A sum of squares for five Pauli strings on three qubits

Each site has a spin ½ with Pauli matrices X, Y, Z, and a string is a product of these. Enclose the lowest eigenvalue E₀ of
  (a) H = Z₁ − 3X₂Z₃ + 3Z₂Z₃ + 3Z₁X₂Z₃ + 3X₁Y₂Y₃
  (b) H = 2Z₁ − 3X₂Z₃ − 2Z₂Z₃ − 3Z₁X₂Z₃ − X₁Y₂Y₃
  (c) H = −2Z₁ + 2X₂Z₃ − 3Z₂Z₃ − Z₁X₂Z₃ − X₁Y₂Y₃

Bounds are rounded outwards (lower ones down, upper ones up). Unless stated otherwise, percentages come from the rounded numbers as printed.

(a) Giving each term its own lowest eigenvalue, E₀ ≥ −13. The aim is to write the energy as a constant plus squares A†A, whose means cannot be negative. In A†A, two strings with real coefficients leave a cross term only if they commute, and a relative factor i reverses that. Take
  A₁ = 6Z₁ − 2X₁Y₂Y₃ + 10iY₁Y₂Y₃ − X₁X₂X₃ − 5X₁Z₂X₃
    A₁†A₁ = 166 + 120X₁Y₂Y₃ + 40Z₁ − 4Z₂Z₃ + 20X₂Z₃ − 20Z₁Z₂Z₃ + 100Z₁X₂Z₃
  A₂ = 5X₂ + 6Z₂ − 7iY₂Z₃ + Z₁Z₃
    A₂†A₂ = 111 + 70Z₂Z₃ + 10Z₁X₂Z₃ − 84X₂Z₃ + 12Z₁Z₂Z₃
Let W = 3A₁†A₁ + 5A₂†A₂, and compare it with the energy term by term:
operator | coefficient in W | in 120H
Z₁ | 3·40 = 120 | 120
X₂Z₃ | 3·20 + 5·(−84) = −360 | −360
Z₂Z₃ | 3·(−4) + 5·70 = 338 | 360
Z₁X₂Z₃ | 3·100 + 5·10 = 350 | 360
X₁Y₂Y₃ | 3·120 = 360 | 360
Z₁Z₂Z₃ | 3·(−20) + 5·12 = 0 | 0
1 | 3·166 + 5·111 = 1053 | 0
So 120H = W − 1053 + 22Z₂Z₃ + 10Z₁X₂Z₃. As ⟨W⟩ ≥ 0 and no string's mean exceeds 1 in size, E₀ ≥ (−1053 − 22 − 10)/120 = −217/24 ≥ −9.0417.

For an upper bound, take the state (unnormalized, with Z = 1 on ↑):
  3|↑↑↓⟩ − |↑↓↓⟩ − 4|↓↑↑⟩ − 7|↓↓↑⟩ on sites 1, 2 and 3, with ⟨Z₁⟩ = −11/15, ⟨X₂Z₃⟩ = 62/75, ⟨Z₂Z₃⟩ = −41/75, ⟨X₁Y₂Y₃⟩ = ⟨Z₁X₂Z₃⟩ = −2/3
This gives ⟨H⟩ = −11/15 − 3·(62/75) + 3·(−41/75) + 3·(−2/3) + 3·(−2/3) = −664/75 ≤ −8.8533.

Hence −9.0417 ≤ E₀ ≤ −8.8533, a gap of 2.1% of the trial energy's depth below the spectrum's mean (at 0). Numerically (uncertified) E₀ ≈ −8.8569, so the lower bound has 98% of the slack. Of the unrounded lower bound's slack in the ground state, in shares rounded to add up, the squares in turn hold 21%, 18%, and the leftover terms 61%.

(b) Term by term, E₀ ≥ −11. Take
  A₁ = 3 + 7Z₁ − 3X₂Z₃ + 2Z₂Z₃ − 9Z₁X₂Z₃ − 6iZ₁Y₂
    A₁†A₁ = 188 + 96Z₁ − 144X₂Z₃ − 96Z₂Z₃ − 120Z₁X₂Z₃ − 8Z₁Z₂Z₃
  A₂ = 4Z₂ − 3iZ₁Y₂Z₃ + 4iX₁X₂Y₃ + Z₁Z₃
    A₂†A₂ = 42 − 24Z₁X₂Z₃ − 32X₁Y₂Y₃ + 8Z₁Z₂Z₃
Let W = A₁†A₁ + A₂†A₂:
operator | in W | in 48H
Z₁ | 96 | 96
X₂Z₃ | −144 | −144
Z₂Z₃ | −96 | −96
Z₁X₂Z₃ | −120 − 24 = −144 | −144
X₁Y₂Y₃ | −32 | −48
Z₁Z₂Z₃ | −8 + 8 = 0 | 0
1 | 188 + 42 = 230 | 0
So 48H = W − 230 − 16X₁Y₂Y₃. Thus E₀ ≥ (−230 − 16)/48 = −41/8 = −5.125.

For an upper bound, take the state:
  6|↑↑↑⟩ + 4|↑↓↑⟩ + |↓↑↓⟩ − 6|↓↓↓⟩ on sites 1, 2 and 3, with ⟨Z₁⟩ = 15/89, ⟨X₂Z₃⟩ = 60/89, ⟨Z₂Z₃⟩ = 55/89, ⟨X₁Y₂Y₃⟩ = 80/89, ⟨Z₁X₂Z₃⟩ = 36/89
This gives ⟨H⟩ = 2·(15/89) − 3·(60/89) − 2·(55/89) − 3·(36/89) − 80/89 = −448/89 ≤ −5.0337.

Hence −5.125 ≤ E₀ ≤ −5.0337, a gap of 1.8% of the trial energy's depth below the spectrum's mean (at 0). Numerically E₀ ≈ −5.0372, so the lower bound has 96% of the slack. The squares hold 11%, 42%, and the leftover terms 47%.

(c) Term by term, E₀ ≥ −9. Take
  A₁ = 9 − 10Z₂Z₃ − 3iY₂ + X₁Z₂X₃
    A₁†A₁ = 191 − 180Z₂Z₃ + 18X₁Z₂X₃ + 60X₂Z₃ − 6X₁X₂X₃
  A₂ = 6Z₁X₂Z₃ − 3X₁Y₂Y₃ − 10iY₁Z₂X₃ − 3iY₁Y₂Y₃ − 10X₁Z₂X₃
    A₂†A₂ = 254 − 120X₁Y₂Y₃ − 36X₁Z₂X₃ − 120Z₁X₂Z₃ − 218Z₁ + 120X₂Z₃
Let W = 2A₁†A₁ + A₂†A₂:
operator | in W | in 120H
Z₁ | −218 | −240
X₂Z₃ | 2·60 + 120 = 240 | 240
Z₂Z₃ | 2·(−180) = −360 | −360
Z₁X₂Z₃ | −120 | −120
X₁Y₂Y₃ | −120 | −120
X₁Z₂X₃ | 2·18 − 36 = 0 | 0
X₁X₂X₃ | 2·(−6) = −12 | 0
1 | 2·191 + 254 = 636 | 0
So 120H = W − 636 − 22Z₁ + 12X₁X₂X₃. Thus E₀ ≥ (−636 − 22 − 12)/120 = −67/12 ≥ −5.5834.

For an upper bound, take the state:
  7|↑↑↑⟩ − |↑↓↑⟩ − |↓↑↓⟩ − 2|↓↓↓⟩ on sites 1, 2 and 3, with ⟨Z₁⟩ = 9/11, ⟨X₂Z₃⟩ = −18/55, ⟨Z₂Z₃⟩ = 51/55, ⟨X₁Y₂Y₃⟩ = 6/11, ⟨Z₁X₂Z₃⟩ = −2/11
This gives ⟨H⟩ = −2·(9/11) + 2·(−18/55) − 3·(51/55) + 2/11 − 6/11 = −299/55 ≤ −5.4363.

Hence −5.5834 ≤ E₀ ≤ −5.4363, a gap of 2.7% of the trial energy's depth below the spectrum's mean (at 0). Numerically E₀ ≈ −5.4615, so the lower bound has 83% of the slack. The squares hold 5%, 28%, and the leftover terms 67%.